Delsarte–Yudin and Cohn–Woo three-point bounds for 10 particles on the sphere S³ with the Riesz repulsion 1/r⁴

N = 10 classical particles lie on the unit sphere in ℝ⁴, and r is the chord between two. The energy E sums 1/r⁴ over all 45 pairs, and E₀ is its minimum.

Bounds are rounded outwards (lower ones down, upper ones up) after allowing for numerical error, which can move even a round value. The percentages that pairs and triples leave or close come from the printed bounds.

With t = x·y = 1 − r²/2, a pair has f(t) = 1/(2 − 2t)². The zonal polynomials of S³ are P₁ = t, P₂ = (4t² − 1)/3, P₃ = 2t³ − t, P₄ = (16t⁴ − 12t² + 1)/5, … By the addition theorem, each structure factor S_k = 1 + (1/5) Σ_pairs P_k(t) is a sum of squares. For h = Σ c_k P_k,
E = 50 c₀ − 5 h(1) + Σ_pairs (f − h) + 5 Σ_(k≥1) c_k S_k,
so E₀ ≥ 50 c₀ − 5 h(1) if h ≤ f and c₁, c₂, … ≥ 0.

Where should h touch f? The uniform moments are ⟨t^j⟩ = 0, 1/4, 0, 1/8, … If S₁ to S_m vanished, a particle's 9 partners would have Σ t^j = 10⟨t^j⟩ − 1 = −1, 3/2, −1, 1/4, … up to j = m. Rule m, the Gauss or Radau quadrature for these sums, puts w partners at each root t of a polynomial. As f's derivatives are nonnegative, its Hermite interpolant there is an h ≤ f. Each has c_k ≥ 0, and proves E₀ ≥ 5 Σ w f. The last column is the rule's own 1 + Σ w P_(m+1)(t), which no real configuration can make negative. All entries are calculated from the unrounded t and w.
m | polynomial | t (w) | f(t) | lower bound | S_(m+1)
1 | 9t + 1 | −1/9 (9) | 0.2025 | 9.11 | −1.9
2 | (t + 1)(16t − 1) | −1 (1.47), 1/16 (7.53) | 0.06250, 0.2844 | 11.168 | −0.94
3 | 10t² + 6t − 1 | −0.736 (2.55), 0.136 (6.45) | 0.08297, 0.3348 | 11.855 | 1.6
At m = 4, the rule has a root outside (−1, 1). Rule 3 has S₅ = 2.4, S₆ = −0.011, S₇ = 0.43, S₈ = 1.4, S₉ = 1.3. Imposing S_k ≥ 0 up to k = 16 gives 11.856.

For an explicit h of degree 3, round the nodes to −0.7, −0.7, 0.1, 0.1 (doubled where h is tangent). Calculated unrounded and shown to 4 decimals, f's divided differences are
order 0: 0.0865, 0.0865, 0.3086, 0.3086
order 1: 0.1018, 0.2777, 0.6859
order 2: 0.2199, 0.5103
order 3: 0.363
h = 0.0865 + 0.1018(t + 0.7) + 0.2199(t + 0.7)² + 0.363(t + 0.7)²(t − 0.1)
= 0.2477 + 0.5366t + 0.6917t² + 0.363t³
= 0.4206 + 0.7181 P₁ + 0.5188 P₂ + 0.1815 P₃.
Here f − h = (t + 0.7)²(t − 0.1)² f⁽⁴⁾(ξ)/24 ≥ 0, h(1) = 1.839 and E₀ ≥ 11.83.

Could real particles follow rule 3? Call its shells A, B. The polynomials ℓ_a = Σ ℓ_ak P_k that are 1 on shell a and 0 on the others are 0.1559 − 1.1471 P₁, 0.8441 + 1.1471 P₁. Sums of their products would be uniform averages, so a pair in shell c, at t, would carry 10 Σ ℓ_ak ℓ_bk P_k(t)/n_k − ℓ_a(1)δ_bc − ℓ_b(1)δ_ac triangles with the other sides a and b, where n_k = 1, 4 counts harmonics. The table uses the unrounded t and ℓ.
ab on c | Gram determinant | count
AA on A | −1.422 | −0.195
AB on A | 0.046 | 1.745
BB on A | 0.394 | 4.705
AA on B | 0.046 | 0.69
AB on B | 0.394 | 1.86
BB on B | 0.95 | 3.59
The count is negative for AA on A. About one particle, each of its B partners would see others at azimuthal cosines −0.769 (×1.86), 0.12 (×3.59), so (from the unrounded values) their structure factors on S² would start 0, 0, 0.4, 1.57, 2.53, −0.41, first negative at k = 6.

For three distinct particles x, y, z let u = x·y, v = x·z, p = y·z − uv and q = (1 − u²)(1 − v²). The zonal polynomials of the azimuths about x become Q₀ = 1, Q₁ = p, Q₂ = (3p² − q)/2, Q₃ = (5p³ − 3pq)/2, Q₄ = (35p⁴ − 30p²q + 3q²)/8, Q₅ = (63p⁵ − 70p³q + 15pq²)/8, … Averaged over triples, M_k[i, j] = 8⟨u^i v^j Q_k⟩ + ⟨u^(i+j) (1 − u²)^k⟩ is positive semidefinite, by the same addition theorem, and the Gram determinant requires q ≥ p². A semidefinite program adds this up to total degree D, and interval arithmetic verifies its bound.
D | moments | nearest shells t (w) with w > 0.06, uncertified | lower bound | seconds
6 | 22 | −1 (0.4), −0.68 (2.1), −0.04 (1.9), 0.19 (4.6) | 12.007 | 0.1
8 | 40 | −0.7 (2.6), −0.31 (0.4), 0.06 (1.6), 0.19 (4.4) | 12.14549 | 0.2
10 | 66 | −0.67 (3), 0.17 (6) | 12.1499999 | 1.5

The best of 1000 numerical descents has, numerically, the same distances around every particle. Its pairs lie at t = −2/3 (×15), 1/6 (×30), where f = 0.09000, 0.3600. Its verified energy gives 12.1499999 ≤ E₀ ≤ 12.1500001. Pairs alone leave 2.4% of the upper bound. Triples close 51.4% of that at D = 6, 98.5% at D = 8 and over 99.9% at D = 10, leaving under 10⁻⁵%.

At D = 8 the gain over pairs (uncertified) falls to 90% without M₀, 42% without M₁ and 83% without M₂. It stays above 95% without any one of q ≥ p², M₃ and M₄. At D = 10, no pair's slack can exceed the gap, so interval bounds on it show that a ground state has every r in [1.29, 1.292] or [1.824, 1.827].